# Finding the square that refutes an approximate density matrix: 4 electrons in 4 orbitals of nitrous oxide

Nitrous oxide (N₂O, SMILES [N-]=[N+]=O, with its heavy atoms numbered from the left). It lies along z. Bond lengths in Å: N1–N2 1.10; N2–O 1.15. We keep 4 electrons in 4 localized RHF/cc-pVDZ orbitals, and freeze the other 18. Filled in the mean field: 1 = πx(N1–N2), 2 = πy(N1–N2). Empty: 3 = πy*(N1–N2–O), 4 = πx*(N1–N2–O).

H = Σ h_pq E_pq + ½ Σ (pq|rs) (E_pq E_rs − δ_qr E_ps), where E_pq = a†_p↑ a_q↑ + a†_p↓ a_q↓. It is defined by these rounded integrals, in units of 10 millihartree, with h_pq = h_qp and (pq|rs) = (qp|rs) = (rs|pq). Any others are zero.
h11 = −232, h22 = −232, h33 = −173, h44 = −173, h14 = 2, h23 = 2
(11|11) = 59, (11|22) = 54, (11|33) = 51, (11|44) = 55, (22|22) = 59, (22|33) = 55, (22|44) = 51, (33|33) = 56, (33|44) = 52, (44|44) = 56
(12|12) = 2, (13|13) = 2, (14|14) = 16, (23|23) = 16, (24|24) = 2, (34|34) = 2
(11|14) = −1, (11|23) = −1, (22|14) = −1, (22|23) = −1, (33|14) = −2, (33|23) = −2, (44|14) = −2, (44|23) = −2
(12|34) = 2, (13|24) = 2, (14|23) = 12

Proved bounds are rounded outwards. Means, estimates and other approximate numbers below are rounded one at a time, so a list of them can miss its exact total in the last digit, and one that shows as zero may just be small.

Several common approximations to the lowest energy E of 4 electrons aren't the energy of any state, so they can fall below E. When one does, its one- and two-electron density matrices must give a negative mean to some operator that is really nonnegative. The aim is to find a simple one, a square |A|² = A†A, since the same squares are what a rigorous lower bound would need.

## A trial state

H is small enough to diagonalize numerically, so we use the ground state and its energy to choose a short trial state, allowing up to six configurations and 20 determinants in all. For an upper bound, mix these configurations, where |↑20↓⟩ means a†_1↑ a†_2↑ a†_2↓ a†_4↓ acting on the vacuum, and so on:
φ1 = |2200⟩
φ2 = |2020⟩ + |0202⟩
φ3 = |↑↑↓↓⟩ − 2|↑↓↑↓⟩ + |↑↓↓↑⟩ + |↓↑↑↓⟩ − 2|↓↑↓↑⟩ + |↓↓↑↑⟩
φ4 = |2002⟩ + |0220⟩
φ5 = |2↑↓0⟩ − |2↓↑0⟩ + |↑20↓⟩ − |↓20↑⟩
The determinant |2200⟩ has the energy −2·232 − 2·232 + 59 + 59 + 4·54 − 2·2 = −598. By the Slater–Condon rules, the lower triangle of ⟨φi|H + 598|φj⟩ is
φ1: 0
φ2: 32, 206
φ3: 72, 120, 1440
φ4: 4, 8, −24, 182
φ5: −4, −8, −24, 0, 348
Take ψ = 200 φ1 − 25 φ2 − 8 φ3 − 4 φ4 + φ5. Then ⟨ψ|H + 598|ψ⟩ = −285382 and ⟨ψ|ψ⟩ = 42054, so E ≤ −598 − 285382/42054 ≤ −604.78.

## Three approximations

For each excited configuration φk, let v be its matrix element with φ1, d its diagonal element in the matrix above, and s = ⟨φk|φk⟩. Second-order (Epstein–Nesbet) perturbation theory gives it the amplitude −v/d and lowers the energy by v²/d. Treating the excitations as independent solves each 2 × 2 problem with φ1 exactly, which lowers the energy by √((d/2s)² + v²/s) − d/2s. The coupled electron pair approximation CEPA(0) keeps the couplings between the excitations, and solves Σ_l K_kl t_l = −v_k, with K the excited configurations' block of the matrix above. Each excitation then lowers the energy by −v t. We confine all three methods to these configurations, which we picked from the single and double excitations of φ1 in the ground state.

| configuration | v | d | s | second order | independent | CEPA(0) t | −v t |
| --- | --- | --- | --- | --- | --- | --- | --- |
| φ2 | 32 | 206 | 2 | 4.9709 | 4.7517 | −0.131385 | 4.2043 |
| φ3 | 72 | 1440 | 12 | 3.6000 | 3.4980 | −0.0393116 | 2.8304 |
| φ4 | 4 | 182 | 2 | 0.0879 | 0.0878 | −0.021387 | 0.0855 |
| φ5 | −4 | 348 | 4 | 0.0460 | 0.0460 | 0.005763 | 0.0231 |

The energies are about −606.70 from second-order perturbation theory, −606.38 from independent excitations and −605.14 from CEPA(0). Diagonalizing gives E ≈ −605.03 (computed, not proved), so all three are too low. Consider second-order perturbation theory.

## Its density matrices

For u = φ1 + t φk, and E₁ the energy of φ1, ⟨u|H − E₁|u⟩ is 2tv + t²d, which is −v²/d at t = −v/d. So the method's energy is Σ w ⟨u|H|u⟩ for these unnormalized vectors u and weights w, with the amplitudes rounded:
u1 = φ1 − 0.155 φ2, with w = 1
u2 = φ1 − 0.05 φ3, with w = 1
u3 = φ1 − 0.022 φ4, with w = 1
u4 = φ1 + 0.011 φ5, with w = 1
u5 = φ1, with w = −3.079502
The last weight makes Σ w ⟨u|u⟩ = 1. With these rounded amplitudes, taking the means of all one- and two-electron operators by the same rule gives the energy −606.70 and the occupations (1.921, 1.921, 0.079, 0.079), after rounding. Only φ1 has a negative weight. So a square can be negative only if it is smaller on the other vectors, taken together, than on φ1, for their lengths.

## The search

Let P_pp = a_p↓ a_p↑ and P_pq = a_q↓ a_p↑ + a_p↓ a_q↑ remove singlet pairs, let R_pq = (√2 a_q↑ a_p↑, a_q↓ a_p↑ + a_q↑ a_p↓, √2 a_q↓ a_p↓) remove a triplet pair, and let S_pq = ½ a_p† σ a_q, with σ the Pauli matrices. Write P12 for P_pq with p = 1 and q = 2, and so on, and sum a vector's square over its components. Squares of the P and R make up the D condition, those of their adjoints the Q condition, and those of the E and S the G condition. In each of the six types P, R, P†, R†, E and S, start from an operator A that annihilates φ1, and an operator B that takes φ1, or another configuration, to the same place as A takes an excited configuration. The mean of |A + cB|² is least at c = −⟨A†B⟩/⟨B†B⟩, where it is ⟨A†A⟩ − ⟨A†B⟩²/⟨B†B⟩. To find such pairs, compute these means for every A that annihilates φ1 and every B of its type that doesn't, apart from the E_pp and S_pp.

Of the 42 pairs with |⟨A†B⟩| > 0.02 and ⟨B†B⟩ > 0.1, the table has the eight with the largest ⟨A†B⟩²/⟨B†B⟩, taking at most two of each type.

| A | B | ⟨A†A⟩ | ⟨A†B⟩ | ⟨B†B⟩ | least mean |
| --- | --- | --- | --- | --- | --- |
| P33 | P22 | 0.0245 | −0.1550 | 0.9452 | −0.0009 |
| P34 | P12 | 0.0450 | −0.3000 | 1.8865 | −0.0027 |
| P11† | P44† | 0.0245 | −0.1550 | 0.9452 | −0.0009 |
| P12† | P34† | 0.0450 | −0.3000 | 1.8865 | −0.0027 |
| E14 | E41 | 0.09353 | −0.31000 | 1.93501 | 0.0439 |
| E23 | E32 | 0.09353 | −0.31000 | 1.93501 | 0.0439 |
| S14 | S41 | 0.03979 | 0.23250 | 1.42090 | 0.0017 |
| S23 | S32 | 0.03979 | 0.23250 | 1.42090 | 0.0017 |

An operator can take part in several excitations, and then it needs a partner for each. So in each type, take up to ten operators from the leading pairs, and try every set of two to four of them that has an A and a B and is connected by means above 0.02 in size. The best set is the one whose matrix of means ⟨X†Y⟩ has the lowest eigenvalue, after a penalty for each extra operator. Of the 103 sets tried, here is the best in each type, unless it has only two operators, with the lower triangle of its matrix of means.

For removing a singlet pair:
P33: 0.0245
P44: 0.0000, 0.0245
P11: −0.0220, −0.1550, 0.9452
P22: −0.1550, −0.0220, 0.0000, 0.9452
Before rounding, its lowest eigenvalue is about −0.0083.

For adding a singlet pair:
P11†: 0.0245
P22†: 0.0000, 0.0245
P33†: −0.0220, −0.1550, 0.9452
P44†: −0.1550, −0.0220, 0.0000, 0.9452
Before rounding, its lowest eigenvalue is about −0.0083.

For moving an electron:
E14: 0.0935
E23: 0.0005, 0.0935
E32: −0.3000, −0.3100, 1.9350
E41: −0.3100, −0.3000, 0.0005, 1.9350
Before rounding, its lowest eigenvalue is about −0.0897.

For moving an electron with a spin matrix:
S14: 0.0398
S23: 0.0000, 0.0398
S32: 0.0750, 0.2325, 1.4209
S41: 0.2325, 0.0750, 0.0000, 1.4209
Before rounding, its lowest eigenvalue is about −0.0256.

## A negative square

Among the best sets of each type, the most negative eigenvalue is about −0.0897, and comes from moving an electron. Rounding its eigenvector gives the square
|E14 + E23 + 0.3 E32 + 0.3 E41|²
Its matrix elements ⟨u|·|u⟩ in u1, u2, u3, u4 and u5 are about 0.09275, 0.09810, 0.36000, 0.36220 and 0.36000. With their weights these add up to about −0.19557, and exact arithmetic confirms that the sum is negative. In ψ, which is a real state, the same square has the mean 0.03249.

## Result

So it is proved that no state, pure or mixed, has these density matrices: they break the G condition. The lowest eigenvalues of the whole D, Q and G matrices, in these operators, are about −0.0086, −0.0086 and −0.0912. Imposing all three conditions and minimizing gives a lower bound of about −605.21 (computed, not proved), which rules out the approximate energy too, by 1.49.

# The same method for 6 electrons in 5 orbitals of fluoroacetylene with its C1–H bond stretched to 1.45 Å

Fluoroacetylene (C₂HF, SMILES C#CF, with its heavy atoms numbered from the left), with its C1–H bond stretched from 1.05 to 1.45 Å. Bond lengths in Å: C1–C2 1.19. We keep 6 electrons in 5 localized RHF/6-31G* orbitals, and freeze the other 16. Filled in the mean field: 1 = p(F), 2 = σ(C1–H), 3 = π(C1–C2). Empty: 4 = σ*(C1–H), 5 = π*(C1–C2).

H = Σ h_pq E_pq + ½ Σ (pq|rs) (E_pq E_rs − δ_qr E_ps), where E_pq = a†_p↑ a_q↑ + a†_p↓ a_q↓. It is defined by these rounded integrals, in millihartree, with h_pq = h_qp and (pq|rs) = (qp|rs) = (rs|pq). Any others are zero.
h11 = −2487, h22 = −2226, h33 = −2171, h44 = −1669, h55 = −1854, h13 = −68, h15 = −16, h24 = −258, h35 = −29
(11|11) = 886, (11|22) = 166, (11|33) = 278, (11|44) = 158, (11|55) = 326, (22|22) = 588, (22|33) = 353, (22|44) = 574, (22|55) = 371, (33|33) = 498, (33|44) = 334, (33|55) = 492, (44|44) = 619, (44|55) = 352, (55|55) = 515
(12|12) = 1, (13|13) = 5, (15|15) = 30, (23|23) = 18, (24|24) = 163, (25|25) = 31, (34|34) = 12, (35|35) = 135, (45|45) = 21
(11|13) = 14, (11|15) = 113, (11|24) = 27, (11|35) = −77, (22|13) = −18, (22|15) = −29, (22|24) = 31, (22|35) = 105, (33|13) = −4, (33|15) = −32, (33|24) = 94, (33|35) = −4, (44|13) = −17, (44|15) = −27, (44|24) = −25, (44|35) = 99, (55|15) = −27, (55|24) = 103, (55|35) = −11
(12|23) = −3, (12|25) = −4, (12|34) = −2, (12|45) = −3, (13|24) = −6, (13|35) = −22, (14|23) = −2, (14|25) = −3, (14|34) = −2, (14|45) = −3, (15|24) = −10, (15|35) = −7, (23|25) = 22, (23|34) = 14, (23|45) = 17, (24|35) = 39, (25|34) = 16, (25|45) = 24, (34|45) = 15

Several common approximations to the lowest energy E of 6 electrons aren't the energy of any state, so they can fall below E.

## A trial state

H is small enough to diagonalize numerically, so we use the ground state and its energy to choose a short trial state, allowing up to six configurations and 20 determinants in all. For an upper bound, mix these configurations, where |↑2↓02⟩ means a†_1↑ a†_2↑ a†_2↓ a†_3↓ a†_5↑ a†_5↓ acting on the vacuum, and so on:
φ1 = |22200⟩
φ2 = |20220⟩
φ3 = |22002⟩
φ4 = |2↑↓↑↓⟩ − |2↑↓↓↑⟩ − |2↓↑↑↓⟩ + |2↓↑↓↑⟩
φ5 = |↑2↓02⟩ − |↓2↑02⟩
φ6 = |02202⟩
The determinant |22200⟩ has the energy −2·2487 − 2·2226 − 2·2171 + 886 + 588 + 498 + 4·166 + 4·278 + 4·353 − 2·1 − 2·5 − 2·18 = −8656. By the Slater–Condon rules, the lower triangle of ⟨φi|H + 8656|φj⟩ is
φ1: 0
φ2: 163, 1051
φ3: 135, 0, 839
φ4: −110, −10, −10, 3250
φ5: 14, 0, −160, −8, 2272
φ6: 30, 0, 5, 0, −196, 2251
Take ψ = 100 φ1 − 15 φ2 − 15 φ3 + 3 φ4 − 2 φ5 − φ6. Then ⟨ψ|H + 8656|ψ⟩ = −514099 and ⟨ψ|ψ⟩ = 10495, so E ≤ −8656 − 514099/10495 ≤ −8704.9.

## Three approximations

| configuration | v | d | s | second order | independent | CEPA(0) t | −v t |
| --- | --- | --- | --- | --- | --- | --- | --- |
| φ2 | 163 | 1051 | 1 | 25.28 | 24.70 | −0.1548 | 25.23 |
| φ3 | 135 | 839 | 1 | 21.72 | 21.19 | −0.164 | 22.14 |
| φ4 | −110 | 3250 | 4 | 3.72 | 3.71 | 0.0328 | 3.61 |
| φ5 | 14 | 2272 | 2 | 0.09 | 0.09 | −0.0189 | 0.26 |
| φ6 | 30 | 2251 | 1 | 0.40 | 0.40 | −0.0146 | 0.44 |

The energies are about −8707.2 from second-order perturbation theory, −8706.1 from independent excitations and −8707.7 from CEPA(0). Diagonalizing gives E ≈ −8707.3 (computed, not proved), so one of them is too low. Consider CEPA(0).

## Its density matrices

The linear equations make ⟨u|H − E₁|u⟩ stationary, for u = φ1 + Σ t φ and E₁ the energy of φ1, and its value is then Σ v t. So the method's energy is Σ w ⟨u|H|u⟩ for these unnormalized vectors u and weights w, with the amplitudes rounded:
u1 = φ1 − 0.155 φ2 − 0.164 φ3 + 0.033 φ4 − 0.019 φ5 − 0.015 φ6, with w = 1
u2 = φ1, with w = −0.056224
With these rounded amplitudes, taking the means of all one- and two-electron operators by the same rule gives the energy −8707.7 and the occupations (1.999, 1.948, 1.941, 0.052, 0.060), after rounding. Only φ1 has a negative weight. So a square can be negative only if it is smaller on u1 than on φ1, for their lengths.

## The search

Of the 26 pairs with |⟨A†B⟩| > 0.02 and ⟨B†B⟩ > 0.1, the table has the eight with the largest ⟨A†B⟩²/⟨B†B⟩, taking at most two of each type.

| A | B | ⟨A†A⟩ | ⟨A†B⟩ | ⟨B†B⟩ | least mean |
| --- | --- | --- | --- | --- | --- |
| P44 | P22 | 0.0240 | −0.1550 | 0.9716 | −0.0007 |
| P55 | P33 | 0.02784 | −0.16400 | 0.96803 | 0.0001 |
| P22† | P44† | 0.0240 | −0.1550 | 0.9716 | −0.0007 |
| P33† | P55† | 0.0269 | −0.1640 | 0.9678 | −0.0009 |
| E24 | E42 | 0.0502 | −0.3100 | 1.9454 | 0.0008 |
| E35 | E53 | 0.0567 | −0.3280 | 1.9378 | 0.0012 |
| S24 | S42 | 0.03767 | 0.23250 | 1.45906 | 0.0006 |
| S35 | S53 | 0.0425 | 0.2460 | 1.4533 | 0.0009 |

Of the 72 sets tried, here is the best in each type, unless it has only two operators, with the lower triangle of its matrix of means.

For moving an electron:
E35: 0.0567
E42: −0.0660, 1.9454
E51: 0.0380, −0.0013, 1.9400
E53: −0.3280, 0.0211, 0.0000, 1.9378
Before rounding, its lowest eigenvalue is about −0.0015.

For moving an electron with a spin matrix:
S35: 0.0425
S42: 0.0495, 1.4591
S51: −0.0285, −0.0009, 1.4550
S53: 0.2460, 0.0158, 0.0000, 1.4533
Before rounding, its lowest eigenvalue is about −0.0011.

## A negative square

Among the best sets of each type, the most negative eigenvalue is about −0.0015, and comes from moving an electron. Rounding its eigenvector gives the square
|E35 + 0.03 E42 − 0.02 E51 + 0.17 E53|²
Its matrix elements ⟨u|·|u⟩ in u1 and u2 are about 0.001833 and 0.060400. With their weights these add up to about −0.00156, and exact arithmetic confirms that the sum is negative. In ψ, which is a real state, the same square has the mean 0.00229.

## Result

So it is proved that no state, pure or mixed, has these density matrices: they break the G condition. The lowest eigenvalues of the whole D, Q and G matrices, in these operators, are about −0.0009, −0.0009 and −0.0016. Imposing all three conditions and minimizing gives a lower bound of about −8709.9 (computed, not proved), which is 2.2 below the approximate energy. So these squares rule out the method's density matrices, but this bound doesn't rule out its energy.

# The same method for 6 electrons in 5 orbitals of fluoroacetylene with its C1–H bond stretched to 2.05 Å

Fluoroacetylene (C₂HF, SMILES C#CF, with its heavy atoms numbered from the left), with its C1–H bond stretched from 1.05 to 2.05 Å. Bond lengths in Å: C1–C2 1.19. We keep 6 electrons in 5 localized RHF/6-31G* orbitals, and freeze the other 16. Filled in the mean field: 1 = p(F), 2 = σ(C1–H), 3 = π(C1–C2). Empty: 4 = σ*(C1–H), 5 = π*(C1–C2).

H = Σ h_pq E_pq + ½ Σ (pq|rs) (E_pq E_rs − δ_qr E_ps), where E_pq = a†_p↑ a_q↑ + a†_p↓ a_q↓. It is defined by these rounded integrals, in millihartree, with h_pq = h_qp and (pq|rs) = (qp|rs) = (rs|pq). Any others are zero.
h11 = −2468, h22 = −1939, h33 = −2116, h44 = −1633, h55 = −1791, h13 = −72, h15 = −22, h24 = −310, h35 = −4
(11|11) = 886, (11|22) = 158, (11|33) = 279, (11|44) = 147, (11|55) = 325, (22|22) = 490, (22|33) = 325, (22|44) = 482, (22|55) = 342, (33|33) = 500, (33|44) = 295, (33|55) = 493, (44|44) = 542, (44|55) = 309, (55|55) = 515
(12|12) = 1, (13|13) = 5, (15|15) = 30, (23|23) = 17, (24|24) = 170, (25|25) = 30, (34|34) = 11, (35|35) = 135, (45|45) = 19
(11|13) = 14, (11|15) = 113, (11|24) = 33, (11|35) = −77, (22|13) = −16, (22|15) = −26, (22|24) = 45, (22|35) = 92, (33|13) = −4, (33|15) = −32, (33|24) = 107, (33|35) = −4, (44|13) = −14, (44|15) = −23, (44|24) = −35, (44|35) = 80, (55|13) = −1, (55|15) = −28, (55|24) = 117, (55|35) = −9
(12|23) = −3, (12|25) = −4, (12|34) = −2, (12|45) = −3, (13|24) = −7, (13|35) = −22, (14|23) = −2, (14|25) = −3, (14|34) = −2, (14|45) = −2, (15|24) = −11, (15|35) = −8, (23|25) = 20, (23|34) = 13, (23|45) = 16, (24|35) = 43, (25|34) = 15, (25|45) = 23, (34|45) = 13

Several common approximations to the lowest energy E of 6 electrons aren't the energy of any state, so they can fall below E.

## A trial state

H is small enough to diagonalize numerically, so we use the ground state and its energy to choose a short trial state, allowing up to six configurations and 20 determinants in all. For an upper bound, mix these configurations, where |2↑2↓0⟩ means a†_1↑ a†_1↓ a†_2↑ a†_3↑ a†_3↓ a†_4↓ acting on the vacuum, and so on:
φ1 = |22200⟩
φ2 = |20220⟩
φ3 = |22002⟩
φ4 = |2↑↓↑↓⟩ − |2↑↓↓↑⟩ − |2↓↑↑↓⟩ + |2↓↑↓↑⟩
φ5 = |2↑2↓0⟩ − |2↓2↑0⟩
φ6 = |↑2↓02⟩ − |↓2↑02⟩
The determinant |22200⟩ has the energy −2·2468 − 2·1939 − 2·2116 + 886 + 490 + 500 + 4·158 + 4·279 + 4·325 − 2·1 − 2·5 − 2·17 = −8168. By the Slater–Condon rules, the lower triangle of ⟨φi|H + 8168|φj⟩ is
φ1: 0
φ2: 170, 514
φ3: 135, 0, 841
φ4: −116, −22, −22, 2120
φ5: 4, −156, 0, 34, 786
φ6: 16, 0, −162, −10, 0, 2280
Take ψ = 100 φ1 − 30 φ2 − 15 φ3 + 4 φ4 − 6 φ5 − 2 φ6. Then ⟨ψ|H + 8168|ψ⟩ = −865271 and ⟨ψ|ψ⟩ = 11269, so E ≤ −8168 − 865271/11269 ≤ −8244.7.

## Three approximations

| configuration | v | d | s | second order | independent | CEPA(0) t | −v t |
| --- | --- | --- | --- | --- | --- | --- | --- |
| φ2 | 170 | 514 | 1 | 56.23 | 51.14 | −0.352 | 59.84 |
| φ3 | 135 | 841 | 1 | 21.67 | 21.14 | −0.16274 | 21.97 |
| φ4 | −116 | 2120 | 4 | 6.35 | 6.27 | 0.0505 | 5.86 |
| φ5 | 4 | 786 | 2 | 0.02 | 0.02 | −0.077 | 0.31 |
| φ6 | 16 | 2280 | 2 | 0.11 | 0.11 | −0.018 | 0.29 |

The energies are about −8252.4 from second-order perturbation theory, −8246.7 from independent excitations and −8256.3 from CEPA(0). Diagonalizing gives E ≈ −8249.7 (computed, not proved), so two of them are too low. Consider CEPA(0).

## Its density matrices

The linear equations make ⟨u|H − E₁|u⟩ stationary, for u = φ1 + Σ t φ and E₁ the energy of φ1, and its value is then Σ v t. So the method's energy is Σ w ⟨u|H|u⟩ for these unnormalized vectors u and weights w, with the amplitudes rounded:
u1 = φ1 − 0.352 φ2 − 0.163 φ3 + 0.051 φ4 − 0.077 φ5 − 0.018 φ6, with w = 1
u2 = φ1, with w = −0.173383
With these rounded amplitudes, taking the means of all one- and two-electron operators by the same rule gives the energy −8256.3 and the occupations (1.999, 1.730, 1.936, 0.270, 0.065), after rounding. Only φ1 has a negative weight. So a square can be negative only if it is smaller on u1 than on φ1, for their lengths.

## The search

Of the 41 pairs with |⟨A†B⟩| > 0.02 and ⟨B†B⟩ > 0.1, the table has the eight with the largest ⟨A†B⟩²/⟨B†B⟩, taking at most two of each type.

| A | B | ⟨A†A⟩ | ⟨A†B⟩ | ⟨B†B⟩ | least mean |
| --- | --- | --- | --- | --- | --- |
| P24 | P22 | 0.0289 | −0.1540 | 0.8538 | 0.0011 |
| P44 | P22 | 0.1239 | −0.3520 | 0.8538 | −0.0212 |
| P22† | P44† | 0.1239 | −0.3520 | 0.8538 | −0.0212 |
| P24† | P44† | 0.0289 | 0.1540 | 0.8538 | 0.0011 |
| E24 | E42 | 0.2767 | −0.7040 | 1.7366 | −0.0087 |
| E35 | E53 | 0.0590 | −0.3260 | 1.9300 | 0.0039 |
| S24 | S42 | 0.18976 | 0.52800 | 1.28465 | −0.0273 |
| S35 | S53 | 0.0442 | 0.2445 | 1.4475 | 0.0029 |

Of the 55 sets tried, here is the best in each type, unless it has only two operators, with the lower triangle of its matrix of means.

For moving an electron:
E24: 0.2767
E42: −0.7040, 1.7366
E53: −0.1020, 0.0525, 1.9300
Before rounding, its lowest eigenvalue is about −0.0103.

## A negative square

Among the best sets of each type, the most negative eigenvalue is about −0.0234, and comes from moving an electron with a spin matrix. Rounding its eigenvector gives the square
|S24 − 0.4 S42|²
Its matrix elements ⟨u|·|u⟩ in u1 and u2 are about 0.01451 and 0.24000. With their weights these add up to about −0.02710, and exact arithmetic confirms that the sum is negative. In ψ, which is a real state, the same square has the mean 0.02074.

## Result

So it is proved that no state, pure or mixed, has these density matrices: they break the G condition. The lowest eigenvalues of the whole D, Q and G matrices, in these operators, are about −0.0205, −0.0205 and −0.0380. Imposing all three conditions and minimizing gives a lower bound of about −8253.5 (computed, not proved), which rules out the approximate energy too, by 2.8.

# The same method for 6 electrons in 5 orbitals of fluoroacetylene with its C1–H bond stretched to 2.45 Å

Fluoroacetylene (C₂HF, SMILES C#CF, with its heavy atoms numbered from the left), with its C1–H bond stretched from 1.05 to 2.45 Å. Bond lengths in Å: C1–C2 1.19. We keep 6 electrons in 5 localized RHF/6-31G* orbitals, and freeze the other 16. Filled in the mean field: 1 = p(F), 2 = σ(C1–H), 3 = π(C1–C2). Empty: 4 = σ*(C1–H), 5 = π*(C1–C2).

H = Σ h_pq E_pq + ½ Σ (pq|rs) (E_pq E_rs − δ_qr E_ps), where E_pq = a†_p↑ a_q↑ + a†_p↓ a_q↓. It is defined by these rounded integrals, in millihartree, with h_pq = h_qp and (pq|rs) = (qp|rs) = (rs|pq). Any others are zero.
h11 = −2457, h22 = −1826, h33 = −2091, h44 = −1577, h55 = −1763, h13 = −74, h15 = −24, h24 = −341, h35 = 4
(11|11) = 886, (11|22) = 155, (11|33) = 280, (11|44) = 141, (11|55) = 325, (22|22) = 453, (22|33) = 315, (22|44) = 444, (22|55) = 331, (33|33) = 500, (33|44) = 275, (33|55) = 493, (44|44) = 507, (44|55) = 288, (55|55) = 515
(12|12) = 1, (13|13) = 5, (15|15) = 30, (23|23) = 18, (24|24) = 179, (25|25) = 30, (34|34) = 10, (35|35) = 135, (45|45) = 19
(11|13) = 14, (11|15) = 113, (11|24) = 36, (11|35) = −77, (22|13) = −15, (22|15) = −25, (22|24) = 53, (22|35) = 88, (33|13) = −4, (33|15) = −32, (33|24) = 115, (33|35) = −4, (44|13) = −12, (44|15) = −21, (44|24) = −41, (44|35) = 71, (55|13) = −1, (55|15) = −27, (55|24) = 126, (55|35) = −9
(12|23) = −3, (12|25) = −4, (12|34) = −2, (12|45) = −3, (13|24) = −8, (13|35) = −22, (14|23) = −2, (14|25) = −3, (14|34) = −2, (14|45) = −2, (15|24) = −12, (15|35) = −8, (23|25) = 21, (23|34) = 13, (23|45) = 16, (24|35) = 45, (25|34) = 14, (25|45) = 23, (34|45) = 12

Several common approximations to the lowest energy E of 6 electrons aren't the energy of any state, so they can fall below E.

## A trial state

H is small enough to diagonalize numerically, so we use the ground state and its energy to choose a short trial state, allowing up to six configurations and 20 determinants in all. For an upper bound, mix these configurations, where |2↑2↓0⟩ means a†_1↑ a†_1↓ a†_2↑ a†_3↑ a†_3↓ a†_4↓ acting on the vacuum, and so on:
φ1 = |22200⟩
φ2 = |20220⟩
φ3 = |22002⟩
φ4 = |2↑2↓0⟩ − |2↓2↑0⟩
φ5 = |2↑↓↑↓⟩ − |2↑↓↓↑⟩ − |2↓↑↑↓⟩ + |2↓↑↓↑⟩
φ6 = |↑2↓02⟩ − |↓2↑02⟩
The determinant |22200⟩ has the energy −2·2457 − 2·1826 − 2·2091 + 886 + 453 + 500 + 4·155 + 4·280 + 4·315 − 2·1 − 2·5 − 2·18 = −7957. By the Slater–Condon rules, the lower triangle of ⟨φi|H + 7957|φj⟩ is
φ1: 0
φ2: 179, 354
φ3: 135, 0, 841
φ4: 2, −186, 0, 640
φ5: −118, −26, −26, 50, 1776
φ6: 16, 0, −162, 0, −12, 2280
Take ψ = 100 φ1 − 43 φ2 − 14 φ3 − 10 φ4 + 5 φ5 − 2 φ6. Then ⟨ψ|H + 7957|ψ⟩ = −1267870 and ⟨ψ|ψ⟩ = 12353, so E ≤ −7957 − 1267870/12353 ≤ −8059.6.

## Three approximations

| configuration | v | d | s | second order | independent | CEPA(0) t | −v t |
| --- | --- | --- | --- | --- | --- | --- | --- |
| φ2 | 179 | 354 | 1 | 90.51 | 74.73 | −0.5964 | 106.76 |
| φ3 | 135 | 841 | 1 | 21.67 | 21.14 | −0.16217 | 21.89 |
| φ4 | 2 | 640 | 2 | 0.01 | 0.01 | −0.181 | 0.36 |
| φ5 | −118 | 1776 | 4 | 7.84 | 7.71 | 0.0603 | 7.12 |
| φ6 | 16 | 2280 | 2 | 0.11 | 0.11 | −0.018 | 0.29 |

The energies are about −8077.1 from second-order perturbation theory, −8060.7 from independent excitations and −8093.4 from CEPA(0). Diagonalizing gives E ≈ −8067.3 (computed, not proved), so two of them are too low. Consider CEPA(0).

## Its density matrices

The linear equations make ⟨u|H − E₁|u⟩ stationary, for u = φ1 + Σ t φ and E₁ the energy of φ1, and its value is then Σ v t. So the method's energy is Σ w ⟨u|H|u⟩ for these unnormalized vectors u and weights w, with the amplitudes rounded:
u1 = φ1 − 0.596 φ2 − 0.162 φ3 − 0.181 φ4 + 0.06 φ5 − 0.018 φ6, with w = 1
u2 = φ1, with w = −0.46203
With these rounded amplitudes, taking the means of all one- and two-electron operators by the same rule gives the energy −8093.4 and the occupations (1.999, 1.210, 1.932, 0.790, 0.068), after rounding. Only φ1 has a negative weight. So a square can be negative only if it is smaller on u1 than on φ1, for their lengths.

## The search

Of the 49 pairs with |⟨A†B⟩| > 0.02 and ⟨B†B⟩ > 0.1, the table has the eight with the largest ⟨A†B⟩²/⟨B†B⟩, taking at most two of each type.

| A | B | ⟨A†A⟩ | ⟨A†B⟩ | ⟨B†B⟩ | least mean |
| --- | --- | --- | --- | --- | --- |
| P24 | P22 | 0.138244 | −0.362000 | 0.564862 | −0.0937 |
| P44 | P22 | 0.3552 | −0.5960 | 0.5649 | −0.2736 |
| R34 | R23 | 2.3495 | 0.4387 | 3.4263 | 2.2933 |
| P22† | P44† | 0.3552 | −0.5960 | 0.5649 | −0.2736 |
| P24† | P44† | 0.138244 | 0.362000 | 0.564862 | −0.0937 |
| R25† | R45† | 2.34946 | 0.43874 | 3.42439 | 2.2932 |
| E24 | E42 | 0.8487 | −1.1920 | 1.2680 | −0.2719 |
| S24 | S42 | 0.5382 | 0.8940 | 0.8527 | −0.3991 |

Of the 53 sets tried, the best in each type has only two operators.

## A negative square

Among the best sets of each type, the most negative eigenvalue is about −0.2123, and comes from moving an electron with a spin matrix. Rounding its eigenvector gives the square
|S24 − 0.84 S42|²
Its matrix elements ⟨u|·|u⟩ in u1 and u2 are about 0.126977 and 1.058400. With their weights these add up to about −0.36204, and exact arithmetic confirms that the sum is negative. In ψ, which is a real state, the same square has the mean 0.22678.

## Result

So it is proved that no state, pure or mixed, has these density matrices: they break the G condition. The lowest eigenvalues of the whole D, Q and G matrices, in these operators, are about −0.1719, −0.1719 and −0.3315. Imposing all three conditions and minimizing gives a lower bound of about −8072.0 (computed, not proved), which rules out the approximate energy too, by 21.4.